Matching powers in a factorization for a well with exponential walls

(a) A particle on the line has H = −d²/dx² + V with V = (9/4)e^(−4x) − (3/2)e^(−2x) − 3e^(−x) − 2e^x + e^(2x) (ħ²/2m = 1). E₀ is its lowest energy. Choose the factorization so as to cancel as much of V as possible. Does it give E₀ exactly?
(b) As in (a), with V = (9/4)e^(−4x) − 3e^(−x) − 3e^x + e^(2x).
(c) As in (a), with V = (9/4)e^(−4x) + (3/2)e^(−2x) − 3e^(−x) − 4e^x + e^(2x).

Bounds are rounded outwards (lower ones down, upper ones up). Percentages come from the rounded numbers as printed.

(a) Put y = e^(−x) > 0, so that y′ = −y and V = 9y⁴/4 − 3y²/2 − 3y − 2/y + 1/y².

For real W(x), integrating ‖ψ′ + Wψ‖² by parts gives H = A†A + U, with A = d/dx + W and U = V + W′ − W². As A†A ≥ 0, E₀ ≥ inf U, and a number lies under U if the difference can be written with no negative term. Take W = ay² + by + k + s/y, and cancel the coefficients in U of
  y⁴: 9/4 − a² = 0, take a = −3/2
  y³: −2ab = 3b = 0, so b = 0
  y²: −2ak − b² − 2a − 3/2 = 3k + 3/2 = 0, so k = −1/2
  y: −2as − 2bk − b − 3 = 3s − 3 = 0, so s = 1

With W = −3y²/2 − 1/2 + 1/y,
  W′ = 3y² + 1/y and W² = 9y⁴/4 + 3y²/2 − 3y + 1/4 − 1/y + 1/y²
  U = −1/4
is constant. A annihilates χ = exp(−∫W), and W runs from −∞ to ∞, so χ decays at both ends. So E₀ = −1/4 exactly.

For comparison: take ψ = φ = y^(7/2) e^(−9y/2), so that ψ′/φ = 9y/2 − 7/2. Averaging over the normalized φ², ⟨yⁿ⁺¹⟩/⟨yⁿ⟩ = (n + 7)/9, so ⟨1/y²⟩ = 27/10, ⟨1/y⟩ = 3/2, ⟨y⟩ = 7/9, ⟨y²⟩ = 56/81 and ⟨y⁴⟩ = 560/729. Then
  kinetic = ⟨81y²/4 − 63y/2 + 49/4⟩ = 14 − 49/2 + 49/4 = 7/4
  potential = ⟨9y⁴/4 − 3y²/2 − 3y − 2/y + 1/y²⟩ = 140/81 − 28/27 − 7/3 − 3 + 27/10 = −1573/810
and E₀ ≤ 7/4 − 1573/810 = −311/1620 < −0.1919. That is too high by 1.8% of the zero-point energy (3.18).

(b) Put y = e^(−x) > 0, so that y′ = −y and V = 9y⁴/4 − 3y − 3/y + 1/y².

Take W = ay² + by + k + s/y, and cancel the coefficients in U of
  y⁴: 9/4 − a² = 0, take a = −3/2
  y³: −2ab = 3b = 0, so b = 0
  y²: −2ak − b² − 2a = 3k + 3 = 0, so k = −1
  y: −2as − 2bk − b − 3 = 3s − 3 = 0, so s = 1

With W = −3y²/2 − 1 + 1/y,
  W′ = 3y² + 1/y and W² = 9y⁴/4 + 3y² − 3y + 1 − 2/y + 1/y²
  U = −1
is constant. A annihilates χ = exp(−∫W), and W runs from −∞ to ∞, so χ decays at both ends. So E₀ = −1 exactly.

For comparison: take ψ = φ = y⁴ e^(−6y), so that ψ′/φ = 6y − 4. Averaging over the normalized φ², ⟨yⁿ⁺¹⟩/⟨yⁿ⟩ = (n + 8)/12, so ⟨1/y²⟩ = 24/7, ⟨1/y⟩ = 12/7, ⟨y⟩ = 2/3, ⟨y²⟩ = 1/2 and ⟨y⁴⟩ = 55/144. Then
  kinetic = ⟨36y² − 48y + 16⟩ = 18 − 32 + 16 = 2
  potential = ⟨9y⁴/4 − 3y − 3/y + 1/y²⟩ = 55/64 − 2 − 36/7 + 24/7 = −1279/448
and E₀ ≤ 2 − 1279/448 = −383/448 < −0.854. That is too high by 5.2% of the zero-point energy (2.81).

(c) Put y = e^(−x) > 0, so that y′ = −y and V = 9y⁴/4 + 3y²/2 − 3y − 4/y + 1/y².

Take W = ay² + by + k + s/y, and cancel the coefficients in U of
  y⁴: 9/4 − a² = 0, take a = −3/2
  y³: −2ab = 3b = 0, so b = 0
  y²: −2ak − b² − 2a + 3/2 = 3k + 9/2 = 0, so k = −3/2
  y: −2as − 2bk − b − 3 = 3s − 3 = 0, so s = 1

With W = −3y²/2 − 3/2 + 1/y,
  W′ = 3y² + 1/y and W² = 9y⁴/4 + 9y²/2 − 3y + 9/4 − 3/y + 1/y²
  U = −9/4
is constant. A annihilates χ = exp(−∫W), and W runs from −∞ to ∞, so χ decays at both ends. So E₀ = −9/4 exactly.

For comparison: take ψ = φ = y³ e^(−5y), so that ψ′/φ = 5y − 3. Averaging over the normalized φ², ⟨yⁿ⁺¹⟩/⟨yⁿ⟩ = (n + 6)/10, so ⟨1/y²⟩ = 5, ⟨1/y⟩ = 2, ⟨y⟩ = 3/5, ⟨y²⟩ = 21/50 and ⟨y⁴⟩ = 189/625. Then
  kinetic = ⟨25y² − 30y + 9⟩ = 21/2 − 18 + 9 = 3/2
  potential = ⟨9y⁴/4 + 3y²/2 − 3y − 4/y + 1/y²⟩ = 1701/2500 + 63/100 − 9/5 − 8 + 5 = −2181/625
and E₀ ≤ 3/2 − 2181/625 = −2487/1250 < −1.989. That is too high by 9.5% of the zero-point energy (2.74).